Temple and Schur bounds for Ni₄Cr as a 5-site fragment of the face-centred cubic lattice

Sites 1, 2, 3, 5 are Ni²⁺ (s = 1); site 4 is Cr³⁺ (s = 3/2). H = Σ J Sᵢ·Sⱼ over 5 bonds (model values, cm⁻¹):
J = 20 on 2–4, 3–4, 4–5
J = 14 on 1–4
J = −8 on 1–3
Bound E(S), the lowest energy of total spin S, and find the ground state's spin.

Bounds are rounded outwards (lower ones down, upper ones up), and the squared elements w and the terms of Schur's sum are rounded up. Errors and differences come from the printed numbers.

With S(…) summing spins, H is H₀ = −8 S₁·S₃ + 20 S(1,2,3,5)·S₄ plus V = −6 S₁·S₄. If S(1,3), S(1,3,5) and S(1,2,3,5) have spins a, b and c, H₀ has Kambe's levels ε = −4 a(a+1) − 10 c(c+1) + 10 S(S+1) − 21.5. Also −6 S₁·S₄ ≥ −6×1×(3/2) = −9.

By Weyl, a sector's nth level is at least its nth ε − 9; ρ is this bound for n = 2. Its first Kambe state has ⟨H⟩ = η ≥ E, where each bond of V adds J × projection factors × the dot product of the groups it joins. V's squared elements w to other states follow from 6j symbols, and only nonzero ones are listed. Temple gives E ≥ η − Σw/(ρ − η) if η < ρ. The Schur complement gives E ≥ L if L < ρ and Σ w/(ε − 9 − L) ≤ η − L.

S = 5/2, 16 multiplets: (a, b, c) = (2, 3, 4) at ε = −158, (2, 2, 3) at −78, (2, 3, 3) at −78, (1, 2, 3) at −62, …
  η = −158 − 6×(1/4)×(−15/2) = −146.75, and ρ = −87.
  To (2, 2, 3) at −78: w = 6²×45/224 < 7.2322
  To (2, 3, 3) at −78: w = 6²×45/448 < 3.6161
  To (1, 2, 3) at −62: w = 6²×135/224 < 21.697
  Temple: E ≥ −146.75 − 32.5453/59.75 ≥ −147.295.
  Schur: L = −147.215 works, as 7.2322/60.215 + 3.6161/60.215 + 21.697/76.215 ≤ 0.12011 + 0.06006 + 0.28469 = 0.46486 ≤ 0.465.

S = 3/2, 18 multiplets: (a, b, c) = (2, 2, 3) at ε = −128, (2, 3, 3) at −128, (1, 2, 3) at −112, (2, 1, 2) at −68, …
  η = −128 − 6×(5/18)×(−6) = −118. The lowest ε is degenerate, so Weyl's E ≥ −137 stands.

Diagonalization certifies −147.15495 ≤ E(5/2) ≤ −147.15494. Errors from that upper end, relative to η − E ≈ −146.75 + 147.15494 = 0.40494, with Schur and Ritz keeping the lowest Kambe states exactly:
  Weyl: ≥ −167 (4901%)
  Temple: ≥ −147.295 (35%)
  1 state: ≥ −147.215 (15%), ≤ −146.75 (100%)
  3 states: ≥ −147.196 (10%), ≤ −146.896 (64%)
  7 states: ≥ −147.15508 (0.035%), ≤ −147.1527 (0.55%)
  9 states: ≥ −147.15502 (0.020%), ≤ −147.15396 (0.24%)
  15 states: ≥ −147.15495 (<0.01%), ≤ −147.15494 (<0.01%)
With the true second level, about −73.935, in place of ρ, Temple's formula would give −146.75 − 32.5453/72.815 ≈ −147.197, an error of 10%.

For other spins Weyl gives E(1/2) ≥ −107 from (2, 1, 2), E(7/2) ≥ −97 from (2, 3, 4), E(9/2) ≥ −7 from (2, 3, 4), and no less for the rest. So S = 5/2 is lowest, by between −137 + 147.15494 = 10.15494 and −118 + 147.15495 = 29.15495 cm⁻¹.